Temple–Kato bounds from the top down for a well between two plateaus

(a) A particle on the line has H = −d²/dx² + V with V = 8 tanh⁴x − (1/2) tanh³x (ħ²/2m = 1). E₀ < E₁ < … are its levels. Starting from a crude lower bound on E₂, enclose E₁ and then E₀.
(b) As in (a), with V = 8 tanh⁴x − 2 tanh³x.

Bounds are rounded outwards (lower ones down, upper ones up), and energy variances are rounded up. Gaps and percentages come from the rounded numbers as printed.

(a) Put t = tanh x ∈ (−1, 1), so that t′ = 1 − t² and V = 8t⁴ − t³/2, which tends to 17/2 on the left and 15/2 on the right.

Let E₂ mean the edge of the continuum if there is no third level. The Rosen–Morse potential V₀ = 12t² − 3t/10 has levels eₙ = 12 − (3 − n)² − (9/400)/(3 − n)² while 3 − n > √15/10, and a continuum from 117/10. Since
  V − V₀ + 23/5 = 8t⁴ − t³/2 − 12t² + 3t/10 + 23/5 = 8(t² − t/32 − 3/4)² + (1 − t)(t/128 + 53/640) + 11/640 ≥ 0
min–max gives E₂ ≥ 4391/400 − 23/5 = 2551/400 > 19/3.

Write η for a state's mean energy and σ² for its variance. For χ = tφ with φ = (sech x)^(3/2), (H − 5)χ = (8t⁵ − t⁴/2 − 35t³/4 + 3t/2)φ. Averaging over the normalized φ², (n + 3)⟨tⁿ⁺¹⟩ = n⟨tⁿ⁻¹⟩, so ⟨t²⟩ = 1/4, ⟨t⁴⟩ = 1/8, ⟨t⁵⟩ = 0, ⟨t⁶⟩ = 5/64, ⟨t⁷⟩ = 0, ⟨t⁸⟩ = 7/128, ⟨t⁹⟩ = 0 and ⟨t¹⁰⟩ = 21/512. Then
  ‖χ‖² = ⟨t²⟩ = 1/4
  (χ, (H − 5)χ) = ⟨8t⁶ − t⁵/2 − 35t⁴/4 + 3t²/2⟩ = 5/8 − 35/32 + 3/8 = −3/32
  ‖(H − 5)χ‖² = ⟨64t¹⁰ − 8t⁹ − 559t⁸/4 + 35t⁷/4 + 1609t⁶/16 − 3t⁵/2 − 105t⁴/4 + 9t²/4⟩ = 21/8 − 3913/512 + 8045/1024 − 105/32 + 9/16 = 123/1024
so η₁ = 5 + (−3/32)/(1/4) = 37/8 and σ₁² = (123/1024)/(1/4) − (3/8)² = 87/256. As (H − E₁)(H − 19/3) ≥ 0, E₁ ≥ 37/8 − (87/256)/(19/3 − 37/8) = 5807/1312 > 4.426.

Now E₁ ≥ 13/3 serves in Temple's inequality for the lowest level. For ψ = φ = sech²x, (H − 2)ψ = (8t⁴ − t³/2 − 6t²)φ. Averaging over the normalized φ², (n + 4)⟨tⁿ⁺¹⟩ = n⟨tⁿ⁻¹⟩, so ⟨t²⟩ = 1/5, ⟨t³⟩ = 0, ⟨t⁴⟩ = 3/35, ⟨t⁵⟩ = 0, ⟨t⁶⟩ = 1/21, ⟨t⁷⟩ = 0 and ⟨t⁸⟩ = 1/33. Then
  (ψ, (H − 2)ψ) = ⟨8t⁴ − t³/2 − 6t²⟩ = 24/35 − 6/5 = −18/35
  ‖(H − 2)ψ‖² = ⟨64t⁸ − 8t⁷ − 383t⁶/4 + 6t⁵ + 36t⁴⟩ = 64/33 − 383/84 + 108/35 = 717/1540
so η = 2 − 18/35 = 52/35 and σ² = 717/1540 − (18/35)² < 0.202. Thus E₀ ≥ 52/35 − 0.202/(13/3 − 52/35) > 1.414.

Since E₀ ≤ 52/35, also (H − 52/35)(H − E₁) ≥ 0, and χ gives Kato's E₁ ≤ 37/8 + (87/256)/(37/8 − 52/35) = 44379/9376 < 4.734.

So 1.414 ≤ E₀ ≤ 1.486, a gap of 4.9% of the zero-point energy (1.47). Numerically (uncertified) E₀ ≈ 1.4690. On the same scale the lower bound misses it by 3.7%, and the upper by 1.2%. The interval 4.426 ≤ E₁ ≤ 4.734, around the numerical 4.5903, is 9.9% of the numerical spacing.

(b) Put t = tanh x ∈ (−1, 1), so that t′ = 1 − t² and V = 8t⁴ − 2t³, which tends to 10 on the left and 6 on the right.

The Rosen–Morse potential V₀ = 12t² − 3t/2 has levels eₙ = 12 − (3 − n)² − (9/16)/(3 − n)² while 3 − n > √3/2, and a continuum from 21/2. Since
  V − V₀ + 37/8 = 8t⁴ − 2t³ − 12t² + 3t/2 + 37/8 = 8(t² − t/8 − 3/4)² + (1/8)(t + 1)(1 − t) ≥ 0
min–max gives E₂ ≥ 167/16 − 37/8 = 93/16 > 23/4.

For χ = (t − 1/4)φ with φ = e^(x/2) (sech x)^(3/2), (H − 4)χ = (8t⁵ − 4t⁴ − 33t³/4 + 55t²/16 + 15t/8 − 5/16)φ. Averaging over the normalized φ², (n + 3)⟨tⁿ⁺¹⟩ = n⟨tⁿ⁻¹⟩ + ⟨tⁿ⟩, so ⟨t⟩ = 1/3, ⟨t²⟩ = 1/3, ⟨t³⟩ = 1/5, ⟨t⁴⟩ = 1/5, ⟨t⁵⟩ = 1/7, ⟨t⁶⟩ = 1/7, ⟨t⁷⟩ = 1/9, ⟨t⁸⟩ = 1/9, ⟨t⁹⟩ = 1/11 and ⟨t¹⁰⟩ = 1/11. Then
  ‖χ‖² = ⟨t² − t/2 + 1/16⟩ = 1/3 − 1/6 + 1/16 = 11/48
  (χ, (H − 4)χ) = ⟨8t⁶ − 6t⁵ − 29t⁴/4 + 11t³/2 + 65t²/64 − 25t/32 + 5/64⟩ = 8/7 − 6/7 − 29/20 + 11/10 + 65/192 − 25/96 + 5/64 = 103/1120
  ‖(H − 4)χ‖² = ⟨64t¹⁰ − 64t⁹ − 116t⁸ + 121t⁷ + 1129t⁶/16 − 2455t⁵/32 − 4255t⁴/256 + 1155t³/64 + 175t²/128 − 75t/64 + 25/256⟩ = 64/11 − 64/11 − 116/9 + 121/9 + 1129/112 − 2455/224 − 851/256 + 231/64 + 175/384 − 25/64 + 25/256 = 125/1008
so η₁ = 4 + (103/1120)/(11/48) = 3389/770 and σ₁² = (125/1008)/(11/48) − (309/770)² < 0.381. As (H − E₁)(H − 23/4) ≥ 0, E₁ ≥ 3389/770 − 0.381/(23/4 − 3389/770) > 4.118.

Now E₁ ≥ 41/10 serves in Temple's inequality for the lowest level. For ψ = φ = e^(x/4) sech²x, (H − 31/16)ψ = (8t⁴ − 2t³ − 6t² + t)φ. Averaging over the normalized φ², (n + 4)⟨tⁿ⁺¹⟩ = n⟨tⁿ⁻¹⟩ + (1/2)⟨tⁿ⟩, so ⟨t⟩ = 1/8, ⟨t²⟩ = 17/80, ⟨t³⟩ = 19/320, ⟨t⁴⟩ = 61/640, ⟨t⁵⟩ = 73/2048, ⟨t⁶⟩ = 225/4096, ⟨t⁷⟩ = 1977/81920 and ⟨t⁸⟩ = 5907/163840. Then
  (ψ, (H − 31/16)ψ) = ⟨8t⁴ − 2t³ − 6t² + t⟩ = 61/80 − 19/160 − 51/40 + 1/8 = −81/160
  ‖(H − 31/16)ψ‖² = ⟨64t⁸ − 32t⁷ − 92t⁶ + 40t⁵ + 32t⁴ − 12t³ + t²⟩ = 5907/2560 − 1977/2560 − 5175/1024 + 365/256 + 61/20 − 57/80 + 17/80 = 2341/5120
so η = 31/16 − 81/160 = 229/160 and σ² = 2341/5120 − (81/160)² = 643/3200. Thus E₀ ≥ 229/160 − (643/3200)/(41/10 − 229/160) = 92639/68320 > 1.355.

Since E₀ ≤ 229/160, also (H − 229/160)(H − E₁) ≥ 0, and χ gives Kato's E₁ ≤ 3389/770 + 0.381/(3389/770 − 229/160) < 4.530.

So 1.355 ≤ E₀ ≤ 1.432, a gap of 5.4% of the zero-point energy (1.42). Numerically (uncertified) E₀ ≈ 1.4169. On the same scale the lower bound misses it by 4.4%, and the upper by 1.1%. The interval 4.118 ≤ E₁ ≤ 4.530, around the numerical 4.3879, is 14% of the numerical spacing.